When does the finite-range well (1 − r²)²/r^(3/2) first bind in two dimensions, |m| = 1? Pointwise and averaged bounds

Take H = −∇² − g v(r) (ħ = 1, mass ½) in the continuum in two dimensions, with v(r) = (1 − r²)²/r^(3/2) for r < 1 and v = 0 beyond. Bound states with |m| = 1 appear at g = g₁, g₂, …. Write the radial function at zero energy as r f, and bound g₁ by iterating from f₀ = 1 − 2r/3. Compare the start 1 − r²/2, and the case of |m| = 2.

Bounds are rounded outwards (lower ones down, upper ones up), and Temple's parameter ρ is rounded down. Errors and gaps come from the printed numbers.

Let h = Gf be the bounded solution of −h″ − 3h′/r = v f on r ≤ 1 with h′(1) = −2h(1), which joins on to the radial function 1/r outside. G has a positive kernel and eigenvalues 1/gⱼ, so g₁ lies between the extremes of f/Gf for any positive f (Collatz–Wielandt). Put fₙ₊₁ = Gfₙ.

v f₀ = 1/r^(3/2) − 2/(3√r) − 2√r + 4r^(3/2)/3 + r^(5/2) − 2r^(7/2)/3
f₁ = 2144/3465 − 4√r/5 + 8r^(3/2)/63 + 8r^(5/2)/45 − 16r^(7/2)/231 − 4r^(9/2)/117 + 8r^(11/2)/495
f₀/f₁ has its minimum 1/(2144/3465) = 3465/2144 ≈ 1.6161 at r = 0, and has its maximum (1/3)/(544/15015) = 5005/544 ≈ 9.2004 at r = 1.
v f₁ = 2144/(3465r^(3/2)) − 4/(5r) + 8/63 − 4288√r/3465 + 16r/9 − 32r²/99 + 2144r^(5/2)/3465 − 232r³/195 + 976r⁴/3465 + 16r⁵/65 − 32r⁶/315 − 4r⁷/117 + 8r⁸/495
f₂ = 163706/675675 − 8576√r/17325 + 4r/15 − r²/63 + 17152r^(5/2)/155925 − 16r³/135 + 4r⁴/297 − 8576r^(9/2)/405405 + 232r⁵/6825 − 61r⁶/10395 − 16r⁷/4095 + 2r⁸/1575 + 4r⁹/11583 − r¹⁰/7425
f₁/f₂ has its minimum (2144/3465)/(163706/675675) = 209040/81853 ≈ 2.5538 at r = 0, and has its maximum (544/15015)/(2191/289575) = 73440/15337 ≈ 4.7884 at r = 1. Then f₃ and f₄ are found in the same way, but not written out.

G is symmetric, so aᵢ₊ⱼ = ∫₀¹ r³ v fᵢ fⱼ dr depends only on i + j, and each aₖ/aₖ₊₁ is a Rayleigh quotient above g₁.
a₀ = 2/5 − 8/21 − 28/81 + 16/33 + 2/117 − 8/45 + 8/153 = 68672/1378377 ≈ 0.04982091
a₁ = 5163772/468242775 ≈ 0.01102798, a₀/a₁ = 99145200/21946031 ≈ 4.517682
a₂ ≈ 0.0027069015, a₁/a₂ ≈ 4.074023
a₃ ≈ 0.00068924505, a₂/a₃ ≈ 3.927343
a₄ ≈ 0.00017808120, a₃/a₄ ≈ 3.870398

Temple's inequality needs a number ρ ≤ g₂. Here Tr G = ∫₀¹ r v dr/2 = 32/45 ≈ 0.71111, so g₁ ≤ a₁/a₂ ≤ 4.075 gives g₂ ≥ 1/(32/45 − 1/4.075) ≥ 2.14, which is no use, being below g₁. Likewise Tr G² = 5632/61425 ≈ 0.091689 gives g₂ ≥ 5.63. With ρ = 5.63, g₁ ≥ (ρaₖ₊₁ − aₖ)/(ρaₖ₊₂ − aₖ₊₁) if the numerator is positive, and k = 0 gives about 0.0122666/0.00421188. The row for fₙ gives the extremes of fₙ₋₁/fₙ, and then Temple's lower and Rayleigh's upper bound from the unrounded moments up to a₂ₙ, each pair with its relative gap.

iterate | least ratio | greatest | gap/g₁ | Temple | Rayleigh | gap/g₁
f₁ | 1.61 | 9.21 | 199% | 2.91 | 4.08 | 31%
f₂ | 2.55 | 4.79 | 59% | 3.745 | 3.871 | 3.3%
f₃ | 3.12 | 4.15 | 27% | 3.814 | 3.8364 | 0.59%
f₄ | 3.45 | 3.96 | 13% | 3.8254 | 3.8298 | 0.11%

A validated node count gives 3.82807 < g₁ < 3.82808, and g₂ ≈ 8.439. Measured from the middle of that interval, the last step divided the least ratio's error by 1.9 and Rayleigh's by 4.8. Knowing g₂ ≥ 8.43 would raise Temple's bound at f₂ to 3.8220, and cut its error from 2.2% to 0.16%.

Starting instead from f₀ = 1 − r²/2:
v f₀ = 1/r^(3/2) − 5√r/2 + 2r^(5/2) − r^(9/2)/2
f₁ = 80/117 − 4√r/5 + 2r^(5/2)/9 − 8r^(9/2)/117 + 2r^(13/2)/221
f₀/f₁ has its minimum 1/(80/117) = 117/80 = 1.4625 at r = 0, and has its maximum (1/2)/(464/9945) = 9945/928 ≈ 10.717 at r = 1.
v f₁ = 80/(117r^(3/2)) − 4/(5r) − 160√r/117 + 82r/45 + 80r^(5/2)/117 − 256r³/195 + 244r⁵/663 − 172r⁷/1989 + 2r⁹/221
f₂ = 9667456/34459425 − 64√r/117 + 4r/15 + 128r^(5/2)/1053 − 82r³/675 − 320r^(9/2)/13689 + 256r⁵/6825 − 244r⁷/41769 + 172r⁹/196911 − 2r¹¹/31603
f₁/f₂ has its minimum (80/117)/(9667456/34459425) = 1472625/604216 ≈ 2.4372 at r = 0, and has its maximum (464/9945)/(4202624/447972525) = 1306305/262664 ≈ 4.9733 at r = 1.
a₀ = 2/5 − 2/3 + 1/2 − 3/17 + 1/42 = 48/595 ≈ 0.08067227
a₁ = 1508224/89594505 ≈ 0.01683389, a₀/a₁ = 451737/94264 ≈ 4.792254
a₂ ≈ 0.004048091, a₁/a₂ ≈ 4.158476
So a₁/a₂ gives g₁ ≤ 4.16, an error of 8.7% instead of 6.6%, and f₁/f₂ lies between 2.43 and 4.98, a gap of 67% instead of 59%.

For |m| = 2, the radial function is r²f, −h″ − 5h′/r = v f with h′(1) = −4h(1), and aᵢ₊ⱼ = ∫₀¹ r⁵ v fᵢ fⱼ dr. From f₀ = 1 − 4r/5:
v f₀ = 1/r^(3/2) − 4/(5√r) − 2√r + 8r^(3/2)/5 + r^(5/2) − 4r^(7/2)/5
f₁ = 208/693 − 4√r/9 + 16r^(3/2)/165 + 8r^(5/2)/65 − 32r^(7/2)/525 − 4r^(9/2)/153 + 16r^(11/2)/1045
f₀/f₁ has its minimum 1/(208/693) = 693/208 ≈ 3.3317 at r = 0, and has its maximum (1/5)/(41168/10392525) = 2078505/41168 ≈ 50.488 at r = 1.
v f₁ = 208/(693r^(3/2)) − 4/(9r) + 16/165 − 416√r/693 + 592r/585 − 1472r²/5775 + 208r^(5/2)/693 − 792r³/1105 + 2336r⁴/9975 + 1744r⁵/9945 − 10048r⁶/109725 − 4r⁷/153 + 16r⁸/1045
f₂ = 34770254/654729075 − 832√r/6237 + 4r/45 − 4r²/495 + 128r^(5/2)/3465 − 592r³/12285 + 46r⁴/5775 − 832r^(9/2)/106029 + 88r⁵/5525 − 584r⁶/149625 − 1744r⁷/765765 + 314r⁸/329175 + 4r⁹/17901 − 4r¹⁰/36575
f₁/f₂ has its minimum (208/693)/(34770254/654729075) = 98256600/17385127 ≈ 5.6518 at r = 0, and has its maximum (41168/10392525)/(662654/3273645375) = 6483960/331327 ≈ 19.570 at r = 1.
a₀ = 2/9 − 16/55 − 68/325 + 32/75 − 14/425 − 16/95 + 32/525 = 606656/72747675 ≈ 0.008339181
a₁ ≈ 0.0004746993, a₀/a₁ = 18768420/1068373 ≈ 17.56729
a₂ ≈ 0.00003281796, a₁/a₂ ≈ 14.46462
a₃ ≈ 2.469645×10⁻⁶, a₂/a₃ ≈ 13.28853
a₄ ≈ 1.938286×10⁻⁷, a₃/a₄ ≈ 12.74139
Tr G³ ≈ 0.00075879 and g₁ ≤ a₁/a₂ ≤ 14.47 allow ρ = 13.2. That is too low for Temple's inequality at f₂, so the least value of f₁/f₂ and the quotient a₃/a₄ leave 5.6 ≤ g₁ ≤ 12.75.